Seven impenetrable particles of unequal masses

Point particles of masses 1, 6, 1, 6, 4, 4 and 6 keep that order in a hard box of length 1. H = −Σ(1/mᵢ)∂ᵢ², and ψ vanishes at every contact, so this is a billiard in a 7-simplex. Bound its ground energy E, in units of π².

Bounds are rounded outwards (lower ones down, upper ones up). Percentages come from the printed bounds.

Equal masses m are free fermions with E = 140/m, and adding mass lowers E, so 70/3 ≤ E ≤ 140.

Let s₀, …, s₇ be the gaps. Their product φ is positive, and its local energy Hφ/φ, whose minimum is a lower bound (Barta), is 2/(s₀s₁) + 1/(3s₁s₂) + 2/(s₂s₃) + 1/(3s₃s₄) + 1/(2s₄s₅) + 1/(2s₅s₆) + 1/(3s₆s₇). Apply AM–GM with the weights (8, 1, 7, 2, 4, 3, 4)/29. The resulting monomial is least at s = (8, 9, 8, 9, 6, 7, 7, 4)/58, so π²E ≥ 8×29³/(4⁴·6⁷·7²¹·8²⁴·9¹⁸·12⁵·16⁴·24⁴)^(1/29), or E ≥ 33.95.

Dropping the kinetic energy of every (k + 1)-th particle turns it into a wall that may stand anywhere. A block between walls costs e/length², and by Hölder the blocks together cost at least (Σ∛e)³. Unequal blocks are triangles and tetrahedra, certified by finite elements. Their e and all cube roots are rounded down.

k | frozen particles | blocks' masses and e | cost
1 | 1, 3, 5, 7 | (6) 1/6; (6) 1/6; (4) 1/4 | (0.550 + 0.550 + 0.629)³ ≥ 5.168
1 | 2, 4, 6 | (1) 1; (1) 1; (4) 1/4; (6) 1/6 | (1 + 1 + 0.629 + 0.550)³ ≥ 32.12
2 | 1, 4, 7 | (6, 1) 2.475; (4, 4) 5/4 | (1.352 + 1.077)³ ≥ 14.33
2 | 2, 5 | (1) 1; (1, 6) 2.475; (4, 6) 1.031 | (1 + 1.352 + 1.010)³ ≥ 38.00
2 | 3, 6 | (1, 6) 2.475; (6, 4) 1.031; (6) 1/6 | (1.352 + 1.010 + 0.550)³ ≥ 24.69
3 | 1, 5 | (6, 1, 6) 4.941; (4, 6) 1.031 | (1.703 + 1.010)³ ≥ 19.96
3 | 2, 6 | (1) 1; (1, 6, 4) 5.857; (6) 1/6 | (1 + 1.802 + 0.550)³ ≥ 37.66
3 | 3, 7 | (1, 6) 2.475; (6, 4, 4) 3.062 | (1.352 + 1.452)³ ≥ 22.04
3 | 4 | (1, 6, 1) 9.806; (4, 4, 6) 3.062 | (2.140 + 1.452)³ ≥ 46.34

Each particle moves in k of its k + 1 rows, so E ≥ 5.168 + 32.12 ≥ 37.28, E ≥ (14.33 + 38.00 + 24.69)/2 ≥ 38.51 and E ≥ (19.96 + 37.66 + 22.04 + 46.34)/3 ≥ 42.00. From above, try Πsᵃ, with a power a for each gap.

gap | adjacent Σ1/m | a | Σ(1/m)/(2a − 1) | mean s
s₀ | 1 | 7/4 | 2/5 | 4.5/31.5 = 0.143
s₁ | 1 + 1/6 = 7/6 | 7/4 | 7/15 | 4.5/31.5 = 0.143
s₂ | 1/6 + 1 = 7/6 | 7/4 | 7/15 | 4.5/31.5 = 0.143
s₃ | 1 + 1/6 = 7/6 | 7/4 | 7/15 | 4.5/31.5 = 0.143
s₄ | 1/6 + 1/4 = 5/12 | 5/4 | 5/18 | 3.5/31.5 = 0.111
s₅ | 1/4 + 1/4 = 1/2 | 5/4 | 1/3 | 3.5/31.5 = 0.111
s₆ | 1/4 + 1/6 = 5/12 | 5/4 | 5/18 | 3.5/31.5 = 0.111
s₇ | 1/6 | 1 | 1/6 | 3/31.5 = 0.095

With Σ(2a + 1) = 31.5 and the fourth column's sum, Dirichlet's integral gives π²E ≤ 30.5×29.5×(257/90)/4. A polynomial factor improves on it:

degree | terms | E ≤ | excess over 46.34 | time
0 | 1 | 65.09 | 40% | 6 ms
1 | 8 | 64.05 | 38% | 6 ms
2 | 36 | 58.22 | 26% | 9 ms
3 | 120 | 56.68 | 22% | 30 ms

So 46.34 ≤ E ≤ 56.68, where the lower bound is the cost of freezing particle 4, since each row is a bound by itself. The last trial state has the mean gaps (0.141, 0.149, 0.150, 0.150, 0.108, 0.113, 0.107, 0.082).